A copper complex with 5 nuclei, in a field

An electron spin 1/2 has H = 80 Sᶻ + Σ A S·I (model values, MHz) with 1 × ⁶³Cu (I = 3/2, A = 8) and 4 × ³⁵Cl (I = 3/2, A = −5). Bound the lowest energy E at M = Sᶻ + Σ Iᶻ = −5, 0 and 4.

Bounds are rounded outwards (lower ones down, upper ones up), and the pieces' minima and the coefficients in Hψ/ψ are rounded down. Gains and percentages come from the printed bounds.

A star of bonds has no sign problem, so by Perron–Frobenius each group's total spin K is maximal in the lowest state, K = (3/2, 6). Give each a piece A S·K + βSᶻ − μm, with m = Sᶻ + Kᶻ. These sum to H − μM if Σβ = 80 + μ, and then E ≥ μM + the sum of their minima. Their lower Breit–Rabi levels are −A/4 − μm − ½√(A²(K+½)² + 2Aβm + β²), or AK/2 ± β/2 − μm in the stretched states m = ±(K+½). With μ = 0, β = (80, 0) gives E ≥ −46.543 − 15.000 = −61.543 at every M.

Barta's bound is E ≥ min Hψ/ψ for any ψ > 0, with the off-diagonal elements made negative. View a group as 2K qubits with n up, and take ψ = Π zⁿ. To the diagonal energy, flip-flops add −Σ|A|z(2K − n)/2 with the electron up, and −Σ|A|n/(2z) with it down.

M = −5. The basis state Sᶻ = −1/2, Kᶻ = (3/2, −6) gives E ≤ −(80 + 8×3/2 + 5×6)/2 = −61. With μ = −3.8 the minima are:
  A = 8, β = 98, at m = 1: −2 + 3.8 − ½√(16² + 1568 + 98²) ≥ −51.651
  A = −5, β = −21.8, at m = −13/2 (stretched): −15 + 10.9 − 24.7 ≥ −28.800
So E ≥ −51.651 − 28.800 + 19 = −61.451. With z = (8.1, 0.36), Hψ/ψ is at least:
  electron up, Σn = 2: −59 + 36.4n₁ − 1.6n₂, least at (0, 2): −62.2
  electron down, Σn = 3: −49 − 4.494n₁ − 4.445n₂, least at (3, 0): −62.482
So E ≥ −62.482 by Barta. Diagonalizing 7 states certifies [−61.45037, −61.45036], with ⟨Kᶻ⟩ ≈ (1.49, −5.99).

M = 0. The basis state Sᶻ = −1/2, Kᶻ = (3/2, −1) gives E ≤ −(80 + 8×3/2 + 5×1)/2 = −48.5. With μ = 2 the minima are:
  A = 8, β = 22, at m = 1: −2 − 2 − ½√(16² + 352 + 22²) ≥ −20.523
  A = −5, β = 60, at m = −3/2: 1.25 + 3 − ½√(32.5² + 900 + 60²) ≥ −33.021
So E ≥ −20.523 − 33.021 = −53.544. With z = (3.5, 3.5), Hψ/ψ is at least:
  electron up, Σn = 7: −98 + 18n₁ + 6.25n₂, least at (0, 7): −54.25
  electron down, Σn = 8: −49 − 5.143n₁ + 1.785n₂, least at (3, 5): −55.504
So E ≥ −55.504 by Barta. Diagonalizing 8 states certifies [−51.6597, −51.6596], with ⟨Kᶻ⟩ ≈ (1.45, −0.99).

M = 4. The basis state Sᶻ = −1/2, Kᶻ = (3/2, 3) gives E ≤ −(80 + 8×3/2 − 5×3)/2 = −38.5. With μ = 2.8 the minima are:
  A = 8, β = 17, at m = 1: −2 − 2.8 − ½√(16² + 272 + 17²) ≥ −19.092
  A = −5, β = 65.8, at m = 5/2: 1.25 − 7 − ½√(32.5² − 1645 + 65.8²) ≥ −36.332
So E ≥ −19.092 − 36.332 + 11.2 = −44.224. With z = (3.7, 8.5), Hψ/ψ is at least:
  electron up, Σn = 11: −250.4 + 18.8n₁ + 18.75n₂, least at (0, 11): −44.15
  electron down, Σn = 12: −49 − 5.082n₁ + 2.205n₂, least at (3, 9): −44.401
So E ≥ −44.401 by Barta. Diagonalizing 8 states certifies [−42.0689, −42.0688], with ⟨Kᶻ⟩ ≈ (1.45, 3.00).

Each bound's distance from the upper end of E's enclosure, relative to that end's gain below the basis state. The last two bounds optimize a log ψ that is quadratic in the n's:
M | gain | pieces | Barta | quadratic, lower | quadratic, upper
−5 | 0.45036 | 0.14% | 229% | −61.45037 (<0.01%) | −61.45035 (<0.01%)
0 | 3.1596 | 60% | 122% | −51.96 (9.5%) | −51.6579 (0.054%)
4 | 3.5688 | 60% | 65% | −42.31 (6.8%) | −42.0678 (0.028%)